Band bottom of a rectangular array of dots and antidots with plane group p2mm

A particle in the infinite continuum has H = −∇²/(4π²) + V. The cell is spanned by perpendicular vectors of lengths 1 and 1.5. With centres in fractional coordinates, V = −12 in discs of radius 0.21 centred at (0, 1/4) and (0, 3/4); V = 12 in discs of radius 0.14 centred at (1/4, 1/2) and (3/4, 1/2); and V = 0 elsewhere. Bound its least energy E₀.

Bounds are rounded outwards (lower ones down, upper ones up), and each term in a sum's upper bound is rounded up. Percentage widths come from the printed numbers.

The discs fill f = 2×π×0.21²/1.5 ≈ 0.184726 and 2×π×0.14²/1.5 ≈ 0.08210 of the cell. So ⟨V⟩ ≈ −1.232, its variance is σ² ≈ 36.906, and −12 ≤ E₀ ≤ −1.23. Wave vectors are listed in the reciprocal basis, so exp(2πi G·r) is periodic for integers G = (h, j), and |G|² = h² + (4/9)j². The ground state is periodic, and every wave but the constant has kinetic energy t = |G|² ≥ 4/9. Temple's bound fails, since 4/9 − 12 doesn't exceed ⟨V⟩. Capping all those t at 4/9 lowers H to 4/9 + V minus 4/9 times the projector on the constant. So E is a lower bound if 4/9 + V − E is positive, with harmonic mean at least 4/9. At E = −11.65 that mean is 1/(0.184726/(4/9 − 0.35) + 0.0821/(4/9 + 23.65) + 0.733174/(4/9 + 11.65)) ≈ 0.495.

The Fourier coefficients are V(G) = Σ V f F S, where F = 2J₁(x)/x at x = 2π|G| × radius, and S is the mean of exp(−2πi G·r) over the centres. Let w sum |V(G)|² over a set of equivalent G, so that by Parseval the w total σ². Among the first shells, it vanishes for (1, 1). Off the constant, H ≥ t − 12, so by the Schur complement any E below −104/9 with Σ w/(t − 12 − E) ≤ ⟨V⟩ − E is a lower bound. Try E = −13.03, with F and w calculated from unrounded values:

G | count | t | x | F | S | w | w/(t + 1.03) ≤
(0, 1) | 2 | 4/9 | 0.88, 0.59 | 0.906, 0.958 | 0, −1 | 1.78 | 1.208
(1, 0) | 2 | 1 | 1.32, 0.88 | 0.798, 0.906 | 1, 0 | 6.252 | 3.080
(0, 2) | 2 | 16/9 | 1.76, 1.17 | 0.660, 0.838 | −1, 1 | 10.4704 | 3.730
(1, 2) | 4 | 25/9 | 2.20, 1.47 | 0.506, 0.754 | −1, 0 | 5.027 | 1.321
(2, 0) | 2 | 4 | 2.64, 1.76 | 0.348, 0.660 | 1, −1 | 4.047 | 0.805
(0, 3) | 2 | 4 | 2.64, 1.76 | 0.348, 0.660 | 0, −1 | 0.8454 | 0.169
(2, 1) | 4 | 40/9 | 2.78, 1.85 | 0.299, 0.627 | 0, 1 | 1.53 | 0.280

The remaining 6.954, or 19% of σ², has t ≥ 5 and adds at most 1.154. The total, 11.747, is under ⟨V⟩ − E ≥ 11.798, so E₀ ≥ −13.03, which is worse than −11.65, and even than min V.

Now keep all waves below t = Λ, and write [g] for a function's matrix in them. Schur's bound subtracts ([V²] − [V]²)/(Λ − 12 − E) from [V]. Capping the kinetic energy at Λ replaces [V] by [1/(Λ + V − E)]⁻¹ − Λ + E, since a positive g is at least [1/g]⁻¹. Either way, E is a lower bound if t plus that matrix has no eigenvalue below E.

waves | Λ | Ritz (upper) | Schur | capped | width/(⟨V⟩ − E₀) | time
1 | 4/9 | −1.23 | −14.37 | −11.65 | 122% | 5 ms
9 | 16/9 | −7.30 | −14.90 | −10.79 | 41% | 7 ms
27 | 52/9 | −9.53 | −12.21 | −10.09 | 6.5% | 8 ms
65 | 136/9 | −9.72 | −10.00 | −9.89 | 2.0% | 15 ms
199 | 388/9 | −9.776 | −9.822 | −9.814 | 0.44% | 69 ms
599 | 128 | −9.7889 | −9.7965 | −9.7961 | 0.084% | 0.8 s

So −9.7961 ≤ E₀ ≤ −9.7889. From 65 waves on, the width falls about as Λ^−1.5. The Ritz state has kinetic energy 1.8, and 96% and 0.0040% of its weight in the two sets of discs, which fill 18% and 8.2%.

Second-order perturbation theory has Σw/t ≈ 4.005 + 6.252 + 5.890 + 1.810 + 1.012 + 0.211 + 0.344, plus at most 1.391. Its energy, in [−22.15, −20.75], is provably too low.

At other strengths:

V scaled by | ⟨V⟩ | capped, one wave | E₀ from 199 waves
−1 | 1.23 | −11.60 | [−7.980, −7.885]
0.25 | −0.31 | −2.65 | [−1.524, −1.518]
1 | −1.23 | −11.65 | [−9.814, −9.776]
4 | −4.93 | −47.64 | [−45.40, −45.24]